Density-matrix bounds for carbonyl fluoride (COF₂) as the C–F1 bond stretches, (8e, 8o)

The model geometry is planar C2v, with these bond lengths in Å: each C–F 1.32; C–O 1.16. Angle: F1–C–F2 107°. From there C–F1 is set to r = 1.1, 1.32, 1.6, 1.9, 2.2, 2.6 and 3.3 Å, the pieces moving rigidly. At each point H is the Coulomb Hamiltonian of 8 electrons in the 8 natural orbitals of a ¹A′ CASSCF/def2-SVP solution, with 12 inner orbitals (10 a′, 2 a″) kept full. This finite model is defined by its integrals in double precision, and its lower bounds say nothing about the continuum.

Orbitals at 1.32 Å (Cs labels; main atomic weights):
1 (a′): σ(C–F, C–O); O 2p 34%, F 2p 31%, C 2s 31%
2 (a′): σ(C–F, C–O); F 2p 36%, O 2p 30%, C 2p 29%
3 (a′): σ(C–F); F 2p 74%, C 2p 21%
4 (a″): π(C–O); O 2p 67%, C 2p 31%
5 (a″): π*(C–O); C 2p 57%, O 2p 30%
6 (a′): σ*(C–F, C–O); C 2s 55%, F 2p 21%
7 (a′): σ*(C–O); C 2p 43%, O 2p 17%, non-valence 16%
8 (a′): σ*(C–F); C 2p 50%, F 2p 17%, non-valence 19%

E(r) is H's lowest singlet eigenvalue, in millihartree (mEh) from −311.362 hartree. The correlation energy will mean its depth below the restricted Hartree–Fock solution of H that is reached from Φ, the closed-shell determinant of these orbitals with most weight in that state. How do the lower bounds hold up along this path, and do MP2 or coupled cluster fall below them?

Energy bounds are rounded outwards (lower ones down, upper ones up), and MP2, CCSD and CCSD(T) energies towards E. The bounds' gaps, and the percentages that follow, come from the printed numbers.

⟨H⟩ is linear in the one- and two-electron density matrices (the moments), so its minimum under conditions that every state obeys is a lower bound, here certified in interval arithmetic. The minimizing moments are called the optimum. With annihilators a, occupations n = a†a and their total N, ⟨B†B⟩ ≥ 0 for any linear combination B of monomials aa (D), a†a† (Q) or a†a (G). For aaa (T1) or a†aa (T2), the three-electron terms cancel in ⟨B†B + BB†⟩ ≥ 0. The moments are spin-invariant, and obey the sum rules ⟨X(N − 8)⟩ = ⟨XS_z⟩ = 0 for X = 1 or a†a.

Full CI gives the trial state Ψ (¹A′), which is numerically exact, so the gaps below are the lower bounds' own slack.
r | natural occupations | weight of Φ | correlation energy | E ≤
1.1 Å | 1.99 1.98 1.98 1.96 0.04 0.02 0.01 0.01 | 0.96 | 101 | −53.632
1.32 Å | 1.98 1.98 1.98 1.95 0.05 0.03 0.02 0.02 | 0.95 | 115 | −116.070
1.6 Å | 1.98 1.98 1.95 1.95 0.06 0.05 0.02 0.01 | 0.93 | 134 | −78.108
1.9 Å | 1.98 1.97 1.94 1.86 0.15 0.06 0.02 0.01 | 0.88 | 159 | −22.645
2.2 Å | 1.98 1.97 1.94 1.70 0.31 0.06 0.02 0.01 | 0.80 | 194 | 16.212
2.6 Å | 1.98 1.97 1.94 1.43 0.59 0.06 0.02 0.01 | 0.67 | 250 | 40.988
3.3 Å | 1.98 1.97 1.94 1.13 0.88 0.06 0.02 0.01 | 0.53 | 329 | 50.825

Lower bounds, with each gap as a share of the correlation energy:
r | DQ | DQG | DQG+T1 | DQG+T1+T2
1.1 Å | −286 (230%) | −60.37 (6.7%) | −55.208 (1.6%) | −53.782 (0.15%)
1.32 Å | −397 (244%) | −124.88 (7.7%) | −118.14 (1.8%) | −116.261 (0.17%)
1.6 Å | −383 (228%) | −88.30 (7.6%) | −80.96 (2.1%) | −78.389 (0.21%)
1.9 Å | −320 (187%) | −34.12 (7.2%) | −26.80 (2.6%) | −23.138 (0.31%)
2.2 Å | −294 (160%) | 3.10 (6.8%) | 11.32 (2.5%) | 15.609 (0.31%)
2.6 Å | −280 (128%) | 27.13 (5.5%) | 36.03 (2.0%) | 40.357 (0.25%)
3.3 Å | −277 (99.6%) | 37.44 (4.1%) | 46.29 (1.4%) | 50.214 (0.19%)
mean seconds | 0.1 | 0.3 | 0.7 | 5.1

Next is the DQG optimum, uncertified. An eigenvalue is the least value of a condition's mean square over B with coefficients of norm 1 (– if above −10⁻⁵).
r | DQG gap | largest difference from Ψ's occupations | T1 eigenvalue | T2 eigenvalue | gap closed by T1
1.1 Å | 6.738 | 0.0036 | −0.0038 | −0.0054 | 77%
1.32 Å | 8.81 | 0.0053 | −0.0050 | −0.0076 | 77%
1.6 Å | 10.192 | 0.0076 | −0.0066 | −0.0092 | 72%
1.9 Å | 11.475 | 0.011 | −0.0092 | −0.013 | 64%
2.2 Å | 13.112 | 0.012 | −0.011 | −0.016 | 63%
2.6 Å | 13.858 | 0.010 | −0.012 | −0.018 | 64%
3.3 Å | 13.385 | 0.0097 | −0.012 | −0.018 | 66%

At 1.32 Å, Ψ has the leading weights |22220000⟩ 0.948, |22202000⟩ 0.018, |21211010⟩ 0.0043 (digits are occupations of that point's natural orbitals, in order). The DQG optimum violates T1, for example on orbitals 1 [σ(C–F, C–O)], 4 [π(C–O)], 5 [π*(C–O)], 6 [σ*(C–F, C–O)] and 8 [σ*(C–F)]. Take B₁ = a₈↓a₆↑a₄↑ and B₂ = a₈↓a₅↑a₁↑ (braces are anticommutators).
rounded mean of | Ψ | DQG
{B₁†, B₁} = n₄↑n₆↑n₈↓ + (1−n₄↑)(1−n₆↑)(1−n₈↓) = 1 − n₄↑ − n₆↑ − n₈↓ + n₄↑n₆↑ + n₄↑n₈↓ + n₆↑n₈↓ | 0.0266 | 0.0262
{B₂†, B₂} = n₁↑n₅↑n₈↓ + (1−n₁↑)(1−n₅↑)(1−n₈↓) | 0.0055 | −0.0001
{B₁†, B₂} = [n₈↓ + (1−n₈↓)]a†₄↑a†₆↑a₅↑a₁↑ = a†₄↑a†₆↑a₅↑a₁↑ | −0.0065 | −0.0083
The last column's −0.0001 for B₂ is already impossible, and the cross term makes it worse. For B = B₁ + 3B₂, ⟨B†B + BB†⟩ = 0.0262 − 9×0.0001 − 6×0.0083 = −0.0245, against 0.0371 in Ψ. Alone, this 2×2 block gives E ≥ −124.78, closing 1.1% of the gap.

That optimum also violates T2, for example on orbitals 1 [σ(C–F, C–O)], 4 [π(C–O)] and 8 [σ*(C–F)]. For B = a†₄↓a₈↓a₁↑, {B†, B} = n₁↑(1−n₄↓)n₈↓ + (1−n₁↑)n₄↓(1−n₈↓) = n₄↓ − n₁↑n₄↓ + n₁↑n₈↓ − n₄↓n₈↓ has the mean 0.0044 in Ψ, but −0.0013 in that optimum. Alone, this inequality gives E ≥ −124.85, closing 0.3% of the gap.

At 2.6 Å, where the DQG gap is largest in mEh, Ψ has the leading weights |22220000⟩ 0.673, |22202000⟩ 0.271, |22020200⟩ 0.012. The DQG optimum violates T1, for example on orbitals 2 [mixed], 3 [π(C–O)] and 6 [π*(C–O)]. Take B₁ = a₆↓a₃↑a₂↑ and B₂ = a₆↑a₃↑a₂↓.
rounded mean of | Ψ | DQG
{B₁†, B₁} = n₂↑n₃↑n₆↓ + (1−n₂↑)(1−n₃↑)(1−n₆↓) = 1 − n₂↑ − n₃↑ − n₆↓ + n₂↑n₃↑ + n₂↑n₆↓ + n₃↑n₆↓ | 0.0067 | 0.0026
{B₂†, B₂} = n₂↓n₃↑n₆↑ + (1−n₂↓)(1−n₃↑)(1−n₆↑) | 0.0021 | 0.0001
{B₁†, B₂} = [n₃↑ + (1−n₃↑)]a†₂↑a†₆↓a₆↑a₂↓ = a†₂↑a†₆↓a₆↑a₂↓ | 0.0022 | 0.0041
In the last column the cross term's size exceeds the Cauchy–Schwarz limit √(0.0026×0.0001) = 0.0005. For B = B₁ − B₂, ⟨B†B + BB†⟩ = 0.0026 + 0.0001 − 2×0.0041 = −0.0055, against 0.0044 in Ψ. Alone, this 2×2 block gives E ≥ 27.29, closing 1.2% of the gap.

That optimum also violates T2, for example on orbitals 3 [π(C–O)], 5 [σ*(C–F1)] and 6 [π*(C–O)]. For B = a†₅↓a₆↑a₃↑, {B†, B} = n₃↑(1−n₅↓)n₆↑ + (1−n₃↑)n₅↓(1−n₆↑) = n₅↓ − n₃↑n₅↓ + n₃↑n₆↑ − n₅↓n₆↑ has the mean 0.001 in Ψ, but −0.003 in that optimum. Alone, this inequality gives E ≥ 27.20, closing 0.5% of the gap.

At 3.3 Å, Ψ has the leading weights |22220000⟩ 0.531, |22202000⟩ 0.412, |22020200⟩ 0.0095. The DQG optimum violates T1, for example on orbitals 3 [π(C–O)] and 6 [π*(C–O)]. For B = a₆↑a₃↓a₃↑, {B†, B} = n₃↑n₃↓n₆↑ + (1−n₃↑)(1−n₃↓)(1−n₆↑) = 1 − n₃↑ − n₃↓ − n₆↑ + n₃↑n₃↓ + n₃↑n₆↑ + n₃↓n₆↑ has the mean 0.001 in Ψ, but −0.002 in that optimum. Alone, this inequality, the better of two tried, gives E ≥ 37.60, closing 1.2% of the gap.

MP2, CCSD (iterated from the CISD amplitudes) and CCSD(T) are floating-point values for the same H, on the restricted Hartree–Fock solution that Φ relaxes to. A value below a lower bound is marked with the first rung that shows it. Unmarked values lie above E.
r | HOMO–LUMO gap (hartree) | MP2 | CCSD | CCSD(T)
1.1 Å | 1.00 | −32.5 | −53.19 | −53.445
1.32 Å | 0.95 | −90.3 | −115.51 | −115.85
1.6 Å | 0.93 | −45.0 | −77.14 | −77.82
1.9 Å | 0.67 | 20.7 | −20.0 | −22.10
2.2 Å | 0.48 | 75.3 | 21.4 | 16.79
2.6 Å | 0.34 | 121.9 | 50.0 | 39.94 < DQG+T1+T2
3.3 Å | 0.21 | 126.8 | 64.2 | 43.1 < DQG+T1
CCSD(T) is below this H's exact energy at 2.6 Å and 3.3 Å, at 3.3 Å by at least 50.214 − 43.1 = 7.114 mEh (2.2% of the correlation energy).

One point's lower bound and another's upper bound enclose E(3.3 Å) − E(1.32 Å), which the trial energies put at 166.895.
conditions | at least | at most | width over that
DQG | 37.44 − (−116.070) = 153.51 | 50.825 − (−124.88) = 175.705 | 13%
DQG+T1 | 46.29 − (−116.070) = 162.36 | 50.825 − (−118.14) = 168.965 | 4.0%
DQG+T1+T2 | 50.214 − (−116.070) = 166.284 | 50.825 − (−116.261) = 167.086 | 0.48%
DQG proves that 1.32 Å is the lowest of these points in this orbital space, whereas DQ cannot rule out 1.1 Å, 1.6 Å, 1.9 Å, 2.2 Å, 2.6 Å or 3.3 Å.